BeHe₃⁹⁺ as two crossed pairs: a two-sided bound from Temple's inequality, with the next level bounded by Sturmians

An electron moves around these fixed nuclei, with positions (x, y, z) in bohr:
  1: charge 4 at (0.127, 0, 0.153)
  2: charge 2 at (−0.223, 0.35, −0.689)
  3: charge 2 at (−0.223, −0.35, −0.689)
  4: charge 2 at (−0.573, 0, 0.153)
E is the ground-state energy. In atomic units, without the constant repulsion between the nuclei, H = −∇²/2 + V, where V is the sum over the nuclei of −(charge)/(distance from the nucleus). Write Δ for ∇².
A variational calculation with many Gaussians gives E ≈ −15.336 (computed). It guides the search, but the proof does not rely on it. The task is to bound E from both sides, without a basis set. Proved bounds are rounded outwards at each step, and the window comes from the printed bounds.

Let E₁ be the next level among states that are even in y, as the lowest one is. On these states (H − E)(H − E₁) ≥ 0, as no level lies between. For a trial state with mean ⟨H⟩ < E₁ and variance σ² = ⟨H²⟩ − ⟨H⟩², that gives
  ⟨H⟩ − σ²/(E₁ − ⟨H⟩) ≤ E ≤ ⟨H⟩ (Temple's inequality).
E₁ may be replaced by a proved lower bound that is still above ⟨H⟩, but not by a variational estimate, which is too high. So first bound E₁ from below.

Let T = (k² − ∇²)/2. By the Birman–Schwinger principle, H has as many levels below −k²/2 as −kT⁻¹V has eigenvalues above k. For one nucleus of charge Z, that operator's eigenvalues are Z/n, and its eigenfunctions are the Sturmians of shell n, which are hydrogen-like orbitals that all have the exponent k. Keep the shells n ≤ N on each nucleus, and raise its other eigenvalues to Z/(N + 1). In the inner product ⟨f|T|g⟩, that gives
  −kT⁻¹V ≤ C + F,
where the number C is the sum of Z/(N + 1) over the nuclei, and F is the sum of Z(1/n − 1/(N + 1)) times the projection on each shell that is kept. F has finite rank, so its eigenvalues are those of a small matrix of the Sturmians' overlaps. These are polynomials times exponentials, such as (1 + kR) exp(−kR) for two 1s Sturmians a distance R apart. If C plus F's second largest eigenvalue on these states is at most k, then E₁ ≥ −k²/2. Each step tries one more shell on each group of nuclei, up to N = 3, and keeps the best if it gains enough. Here are the smallest such k, rounded up, as shells are added, where N is listed for the groups of nuclei {1}, {2, 3} and {4}:
  N | size of the matrix | C | k | F's two largest eigenvalues | −k²/2, rounded down
  1, 1, 1 | 3 | 5.000 | 6.08 | 2.013, 1.078 | −18.5
  2, 1, 1 | 6 | 4.333 | 5.55 | 2.686, 1.209 | −15.5 (kept)
  1, 2, 1 | 7 | 4.333 | 5.82 | 2.035, 1.483 | −17.0
  1, 1, 2 | 6 | 4.667 | 5.99 | 2.056, 1.314 | −18.0
  3, 1, 1 | 12 | 4.000 | 5.45 | 3.021, 1.442 | −14.9
  2, 2, 1 | 10 | 3.667 | 5.29 | 2.724, 1.613 | −14.0 (kept)
  2, 1, 2 | 9 | 4.000 | 5.46 | 2.747, 1.459 | −15.0
  3, 2, 1 | 16 | 3.333 | 5.16 | 3.066, 1.822 | −13.4
  2, 3, 1 | 19 | 3.333 | 5.22 | 2.818, 1.882 | −13.7
  2, 2, 2 | 13 | 3.333 | 5.06 | 2.833, 1.717 | −12.9 (kept)
  3, 2, 2 | 19 | 3.000 | 4.97 | 3.180, 1.969 | −12.4 (kept)
  2, 3, 2 | 22 | 3.000 | 4.97 | 2.977, 1.965 | −12.4
  2, 2, 3 | 19 | 3.167 | 4.99 | 2.951, 1.815 | −12.5
  3, 3, 2 | 28 | 2.667 | 4.88 | 3.333, 2.208 | −12.0 (kept)
  3, 2, 3 | 25 | 2.833 | 4.92 | 3.297, 2.079 | −12.2
  3, 3, 3 | 34 | 2.500 | 4.82 | 3.473, 2.309 | −11.7 (kept)
At k = 4.82, the condition was verified in interval arithmetic, which proves E₁ ≥ −11.7.

Terms that are alike share a coefficient, and are written as sums:
  Σ is over all the nuclei
  Σ_A is over nucleus 1
  Σ_B is over nuclei 2 and 3
  Σ_K is over the pair (1, 4), 0.70 apart
  Σ_L is over the pair (2, 3), 0.70 apart
  Σ_M is over the pairs (1, 2) and (1, 3), 0.98 apart
  Σ_N is over the pairs (2, 4) and (3, 4), 0.98 apart
  Σ_T is over the triple (1, 2, 3)
  Σ_U is over the triples (1, 2, 4) and (1, 3, 4)
Inside a sum, a, b and d are the electron's distances from the first, second and third nucleus. So |∇a| = 1 and Δa = 2/a, and c = ∇a·∇b is the cosine of the angle between the directions to the two nuclei. Also r² = x² + y² + z².

Now take ψ = P, with P a combination of Slater-like functions, so that Hψ = VP − ΔP/2. The variance is the mean square of Hψ/ψ − ⟨H⟩, the deviation of the local energy. The tables of regions show where that is large, but do not steer the search. Each round scans a fixed list of functions, with exponents and constants sized from the variational calculation, skipping any that are nearly combinations of those in use. Of the candidates that do not raise ⟨H⟩ too far, it keeps the one that gives the least σ². The others shown are sampled afterwards, favouring a low σ² or ⟨H⟩ but leaving out near-ties with the one kept. These rounds are only computed, and the last state is then treated rigorously.

Using the computed E, draw an exponent at random near 0.9√(−2E), and round it. Start with equal orbitals on all the nuclei, P = Σ(exp(−5.3a)).
Then ⟨H⟩ ≈ −11.15 and σ² ≈ 190. As ⟨H⟩ is above −11.7, this gives no lower bound yet.

Round 1. The variance comes from these regions:
  region | probability | share of σ² | mean deviation there
  within 0.2 of nucleus 1 | 7% | 3% | −1
  within 0.2 of nucleus 2 or 3 | 15% | 57% | 16
  within 0.2 of nucleus 4 | 8% | 27% | 15
  in between | 60% | 11% | −5
  over 0.5 from every nucleus | 10% | 2% | −6
Some of the candidates have these Laplacians:
  f = r² exp(−5.3√(0.3 + r²)), Δf = (6 + 28.09r⁴/(0.3 + r²) + 5.3r⁴/((0.3 + r²)√(0.3 + r²)) − 37.1r²/√(0.3 + r²)) exp(−5.3√(0.3 + r²)).
  f = Σ_N(b exp(−5.3a)), Δf = Σ_N((2/b − 10.6b/a + 28.09b − 10.6c) exp(−5.3a)).
  f = Σ_M(exp(−4.24a − 1.06b)), Δf = Σ_M((−8.48/a − 2.12/b + 1.1236(17 + 8c)) exp(−4.24a − 1.06b)).
With the coefficients that minimize σ² for each of the 90 candidates, the results include:
  function | its coefficient | ⟨H⟩ | σ²
  Σ_T((a + b + d) exp(−1.8a − 1.8b − 1.8d)) | 33 | −13.14 | 8.36
  r² exp(−5.3√(0.3 + r²)) | 210 | −11.42 | 23.3
  Σ_N(b exp(−5.3a)) | −0.93 | −12.24 | 148
  Σ_M(exp(−4.24a − 1.06b)) | 44 | −15.03 | 5.33
Keep Σ_M(exp(−4.24a − 1.06b)). Rounded, P = Σ(exp(−5.3a)) + 40 Σ_M(exp(−4.24a − 1.06b)).
Then ⟨H⟩ ≈ −15.0 and σ² ≈ 5.3. Temple's correction is about 5.3/3.3 ≈ 1.6.

Round 2. The variance comes from these regions:
  region | probability | share of σ² | mean deviation there
  within 0.2 of nucleus 1 | 24% | 46% | 1.7
  within 0.2 of nucleus 2 or 3 | under 0.5% | 2% | within ±0.5
  within 0.2 of nucleus 4 | under 0.5% | 4% | −7
  in between | 64% | 44% | −0.4
  over 0.5 from every nucleus | 12% | 4% | −1.0
Some of the candidates have these Laplacians:
  f = Σ_K(exp(−5.3a)/(0.3 + b)), Δf = Σ_K((−10.6/(a(0.3 + b)) + 28.09/(0.3 + b) − 2/(b(0.3 + b)²) + 10.6c/(0.3 + b)² + 2/(0.3 + b)³) exp(−5.3a)).
  f = Σ_M(exp(−5.3a − 2.65b)), Δf = Σ_M((−10.6/a − 5.3/b + 7.0225(5 + 4c)) exp(−5.3a − 2.65b)).
  f = Σ_L((a − b)² exp(−2.65a − 2.65b)), Δf = Σ_L((4(a − b)/a − 5.3(a − b)²/a − 4(a − b)/b − 5.3(a − b)²/b + 4(1 − c) + 14.045(1 + c)(a − b)²) exp(−2.65a − 2.65b)).
With the coefficients that minimize σ² for each of the 89 candidates, the results include:
  function | its coefficient | ⟨H⟩ | σ²
  Σ_K(exp(−5.3a)/(0.3 + b)) | −3.2 | −15.03 | 5.01
  Σ_M(exp(−5.3a − 2.65b)) | −64 | −15.17 | 1.64
  Σ_U(abd exp(−1.8a − 1.8b − 1.8d)) | 28 | −15.14 | 3.43
  Σ_U((a + b + d) exp(−1.8a − 1.8b − 1.8d)) | 12 | −15.22 | 1.67
  Σ_L((a − b)² exp(−2.65a − 2.65b)) | −6.6 | −15.05 | 5.18
Keep Σ_M(exp(−5.3a − 2.65b)). Rounded, P = Σ(exp(−5.3a)) + 50 Σ_M(exp(−4.24a − 1.06b)) − 60 Σ_M(exp(−5.3a − 2.65b)).
Then ⟨H⟩ ≈ −15.16 and σ² ≈ 1.7. Temple's correction is about 1.7/3.5 ≈ 0.49.

Round 3. The variance comes from these regions:
  region | probability | share of σ² | mean deviation there
  within 0.2 of nucleus 1 | 23% | 12% | 0.7
  within 0.2 of nucleus 2 or 3 | under 0.5% | 5% | within ±0.5
  within 0.2 of nucleus 4 | under 0.5% | 11% | −6
  in between | 63% | 65% | −0.1
  over 0.5 from every nucleus | 14% | 7% | −0.2
Some of the candidates have these Laplacians:
  f = Σ_B(a² exp(−15a)), Δf = Σ_B((6 − 90a + 225a²) exp(−15a)).
With the coefficients that minimize σ² for each of the 88 candidates, the results include:
  function | its coefficient | ⟨H⟩ | σ²
  Σ_U(exp(−1.8a − 1.8b − 1.8d)) | 13 | −15.276 | 0.998
  Σ_B(a² exp(−15a)) | 27 | −15.171 | 1.59
  Σ_T((a + b + d) exp(−1.8a − 1.8b − 1.8d)) | 9.3 | −15.203 | 1.39
Keep Σ_U(exp(−1.8a − 1.8b − 1.8d)). Rounded, P = Σ(exp(−5.3a)) + 40 Σ_M(exp(−4.24a − 1.06b)) − 50 Σ_M(exp(−5.3a − 2.65b)) + 13 Σ_U(exp(−1.8a − 1.8b − 1.8d)).
Then ⟨H⟩ ≈ −15.28 and σ² ≈ 1.0. Temple's correction is about 1.0/3.6 ≈ 0.28.

Round 4. The variance comes from these regions:
  region | probability | share of σ² | mean deviation there
  within 0.2 of nucleus 1 | 19% | 30% | −0.2
  within 0.2 of nucleus 2 or 3 | 1% | 8% | 0.4
  within 0.2 of nucleus 4 | 1% | 5% | −2.1
  in between | 65% | 49% | 0.1
  over 0.5 from every nucleus | 14% | 8% | within ±0.05
Some of the candidates have these Laplacians:
  f = Σ_M(b² exp(−5.3a)), Δf = Σ_M((6 − 10.6b²/a + 28.09b² − 21.2bc) exp(−5.3a)).
  f = Σ_M(exp(−5.3a)/(1 + b)), Δf = Σ_M((−10.6/(a(1 + b)) + 28.09/(1 + b) − 2/(b(1 + b)²) + 10.6c/(1 + b)² + 2/(1 + b)³) exp(−5.3a)).
  f = z exp(−5.3√(0.1 + r²))/(0.1 + r²), Δf = (−26.5z/((0.1 + r²)√(0.1 + r²)) − 10z/(0.1 + r²)² + 28.09r²z/(0.1 + r²)² + 26.5r²z/((0.1 + r²)²√(0.1 + r²)) + 8r²z/(0.1 + r²)³) exp(−5.3√(0.1 + r²)).
  f = Σ_K((a + b)² exp(−2.65a − 2.65b)), Δf = Σ_K((4(a + b)/a − 5.3(a + b)²/a + 4(a + b)/b − 5.3(a + b)²/b + 4(1 + c) − 21.2(1 + c)(a + b) + 14.045(1 + c)(a + b)²) exp(−2.65a − 2.65b)).
  f = Σ_A(a³ exp(−5.3a)), Δf = Σ_A((12a − 42.4a² + 28.09a³) exp(−5.3a)).
  f = Σ_K(exp(−5.3a − 2.65b)), Δf = Σ_K((−10.6/a − 5.3/b + 7.0225(5 + 4c)) exp(−5.3a − 2.65b)).
With the coefficients that minimize σ² for each of the 87 candidates, the results include:
  function | its coefficient | ⟨H⟩ | σ²
  Σ_M(b² exp(−5.3a)) | 2.4 | −15.310 | 0.384
  Σ_M(exp(−5.3a)/(1 + b)) | 8.6 | −15.306 | 0.473
  z exp(−5.3√(0.1 + r²))/(0.1 + r²) | 0.48 | −15.279 | 0.987
  Σ_K((a + b)² exp(−2.65a − 2.65b)) | 1.4 | −15.282 | 0.986
  Σ_A(a³ exp(−5.3a)) | 11 | −15.280 | 0.932
  Σ_K(exp(−5.3a − 2.65b)) | 13 | −15.291 | 0.748
Keep Σ_M(b² exp(−5.3a)). Rounded, P = Σ(exp(−5.3a)) + 40 Σ_M(exp(−4.24a − 1.06b)) − 40 Σ_M(exp(−5.3a − 2.65b)) + 25 Σ_U(exp(−1.8a − 1.8b − 1.8d)) + 2.4 Σ_M(b² exp(−5.3a)).
Then ⟨H⟩ ≈ −15.31 and σ² ≈ 0.39. Temple's correction is about 0.39/3.6 ≈ 0.11.

Round 5. The variance comes from these regions:
  region | probability | share of σ² | mean deviation there
  within 0.2 of nucleus 1 | 19% | 6% | 0.07
  within 0.2 of nucleus 2 or 3 | 1% | 8% | −0.2
  within 0.2 of nucleus 4 | 1% | 9% | −1.5
  in between | 65% | 67% | within ±0.05
  over 0.5 from every nucleus | 14% | 10% | within ±0.05
Some of the candidates have these Laplacians:
  f = Σ_K(ab exp(−5a − 5b)), Δf = Σ_K((2a/b + 2b/a − 10a(2 + c) − 10b(2 + c) + 2c + 50ab(1 + c)) exp(−5a − 5b)).
  f = Σ_N((a + b) exp(−2.65a − 2.65b)), Δf = Σ_N((2/a − 5.3(a + b)/a + 2/b − 5.3(a + b)/b − 10.6(1 + c) + 14.045(1 + c)(a + b)) exp(−2.65a − 2.65b)).
  f = Σ_L((a − b) exp(−5.3a) + (b − a) exp(−5.3b)), Δf = Σ_L((2/a − 10.6(a − b)/a − 2/b + 10.6(c − 1) + 28.09(a − b)) exp(−5.3a) + (−2/a + 2/b − 10.6(b − a)/b + 10.6(c − 1) + 28.09(b − a)) exp(−5.3b)).
  f = Σ_A(a² exp(−10a)), Δf = Σ_A((6 − 60a + 100a²) exp(−10a)).
  f = Σ_A(a² exp(−15a)), Δf = Σ_A((6 − 90a + 225a²) exp(−15a)).
  f = z exp(−5.3√(0.3 + r²))/(0.3 + r²), Δf = (−26.5z/((0.3 + r²)√(0.3 + r²)) − 10z/(0.3 + r²)² + 28.09r²z/(0.3 + r²)² + 26.5r²z/((0.3 + r²)²√(0.3 + r²)) + 8r²z/(0.3 + r²)³) exp(−5.3√(0.3 + r²)).
With the coefficients that minimize σ² for each of the 86 candidates, the results include:
  function | its coefficient | ⟨H⟩ | σ²
  Σ_K(ab exp(−5a − 5b)) | 42 | −15.312 | 0.374
  Σ_N((a + b) exp(−2.65a − 2.65b)) | 2.8 | −15.313 | 0.365
  Σ_L((a − b) exp(−5.3a) + (b − a) exp(−5.3b)) | 0.55 | −15.314 | 0.314
  Σ_A(a² exp(−10a)) | no gain (meaning under about 1%)
  Σ_A(a² exp(−15a)) | no gain
  z exp(−5.3√(0.3 + r²))/(0.3 + r²) | 19 | −15.318 | 0.277
Keep z exp(−5.3√(0.3 + r²))/(0.3 + r²). Rounded, P = Σ(exp(−5.3a)) + 40 Σ_M(exp(−4.24a − 1.06b)) − 34 Σ_M(exp(−5.3a − 2.65b)) + 30 Σ_U(exp(−1.8a − 1.8b − 1.8d)) + 3 Σ_M(b² exp(−5.3a)) + 20z exp(−5.3√(0.3 + r²))/(0.3 + r²).
Then ⟨H⟩ ≈ −15.318 and σ² ≈ 0.28. Temple's correction is about 0.28/3.6 ≈ 0.078.

Round 6. The variance comes from these regions:
  region | probability | share of σ² | mean deviation there
  within 0.2 of nucleus 1 | 20% | 5% | 0.13
  within 0.2 of nucleus 2 or 3 | 1% | 10% | 0.1
  within 0.2 of nucleus 4 | 1% | 13% | −1.4
  in between | 64% | 62% | within ±0.05
  over 0.5 from every nucleus | 14% | 10% | −0.10
Some of the candidates have these Laplacians:
  f = Σ_B(exp(−5.3a)/(0.3 + a)), Δf = Σ_B((−10.6/(a(0.3 + a)) + 28.09/(0.3 + a) − 2/(a(0.3 + a)²) + 10.6/(0.3 + a)² + 2/(0.3 + a)³) exp(−5.3a)).
  f = Σ_M((a² − b²) exp(−10a)), Δf = Σ_M((−60a + 20b²/a + 100a² − 100b² + 40bc) exp(−10a)).
  f = Σ_M((a − b)² exp(−2.65a − 2.65b)), Δf = Σ_M((4(a − b)/a − 5.3(a − b)²/a − 4(a − b)/b − 5.3(a − b)²/b + 4(1 − c) + 14.045(1 + c)(a − b)²) exp(−2.65a − 2.65b)).
With the coefficients that minimize σ² for each of the 85 candidates, the results include:
  function | its coefficient | ⟨H⟩ | σ²
  Σ_U((a + b + d) exp(−1.8a − 1.8b − 1.8d)) | 7.1 | −15.326 | 0.212
  Σ_B(exp(−5.3a)/(0.3 + a)) | −0.11 | −15.322 | 0.214
  Σ_L((a − b) exp(−5.3a) + (b − a) exp(−5.3b)) | 0.59 | −15.322 | 0.204
  Σ_M((a² − b²) exp(−10a)) | no gain
  Σ_M((a − b)² exp(−2.65a − 2.65b)) | −6.2 | −15.318 | 0.244
  r² exp(−5.3√(0.3 + r²)) | 21 | −15.321 | 0.253
Keep Σ_L((a − b) exp(−5.3a) + (b − a) exp(−5.3b)). Rounded, P = Σ(exp(−5.3a)) + 27 Σ_M(exp(−4.24a − 1.06b)) − 23 Σ_M(exp(−5.3a − 2.65b)) + 20 Σ_U(exp(−1.8a − 1.8b − 1.8d)) + 1.7 Σ_M(b² exp(−5.3a)) + 12z exp(−5.3√(0.3 + r²))/(0.3 + r²) + 0.6 Σ_L((a − b) exp(−5.3a) + (b − a) exp(−5.3b)).
Then ⟨H⟩ ≈ −15.322 and σ² ≈ 0.21. Temple's correction is about 0.21/3.6 ≈ 0.058.

Round 7. The variance comes from these regions:
  region | probability | share of σ² | mean deviation there
  within 0.2 of nucleus 1 | 19% | 4% | 0.10
  within 0.2 of nucleus 2 or 3 | 1% | 2% | −0.6
  within 0.2 of nucleus 4 | 1% | 9% | −0.4
  in between | 65% | 72% | 0.01
  over 0.5 from every nucleus | 14% | 13% | −0.13
Some of the candidates have these Laplacians:
  f = Σ_N(exp(−5a − 5b)), Δf = Σ_N((−10/a − 10/b + 50 + 50c) exp(−5a − 5b)).
  f = Σ_K((a − b)² exp(−2.65a − 2.65b)), Δf = Σ_K((4(a − b)/a − 5.3(a − b)²/a − 4(a − b)/b − 5.3(a − b)²/b + 4(1 − c) + 14.045(1 + c)(a − b)²) exp(−2.65a − 2.65b)).
  f = Σ_N((a + b)² exp(−2.65a − 2.65b)), Δf = Σ_N((4(a + b)/a − 5.3(a + b)²/a + 4(a + b)/b − 5.3(a + b)²/b + 4(1 + c) − 21.2(1 + c)(a + b) + 14.045(1 + c)(a + b)²) exp(−2.65a − 2.65b)).
With the coefficients that minimize σ² for each of the 84 candidates, the results include:
  function | its coefficient | ⟨H⟩ | σ²
  Σ_A(a² exp(−15a)) | no gain
  Σ_N(exp(−5a − 5b)) | −21 | −15.3289 | 0.133
  Σ_K((a − b)² exp(−2.65a − 2.65b)) | −4.1 | −15.3245 | 0.186
  Σ_N((a + b)² exp(−2.65a − 2.65b)) | 1.6 | −15.3268 | 0.161
Keep Σ_N(exp(−5a − 5b)). Rounded, P = Σ(exp(−5.3a)) + 20 Σ_M(exp(−4.24a − 1.06b)) − 17 Σ_M(exp(−5.3a − 2.65b)) + 17 Σ_U(exp(−1.8a − 1.8b − 1.8d)) + 1.4 Σ_M(b² exp(−5.3a)) + 10z exp(−5.3√(0.3 + r²))/(0.3 + r²) + 0.6 Σ_L((a − b) exp(−5.3a) + (b − a) exp(−5.3b)) − 20 Σ_N(exp(−5a − 5b)).
Then ⟨H⟩ ≈ −15.329 and σ² ≈ 0.13. Temple's correction is about 0.13/3.6 ≈ 0.036.
One more round still finds a gain, but only seven rounds were planned, so stop here.

For the last state kept, integration with interval arithmetic on boxes, with separate bounds at the nuclei and far away, gives −15.3314 ≤ ⟨H⟩ ≤ −15.3257 and σ² ≤ 0.137. Temple's correction is at most 0.137/3.62 ≤ 0.0379, which proves −15.3693 ≤ E ≤ −15.3257, a window of 0.044.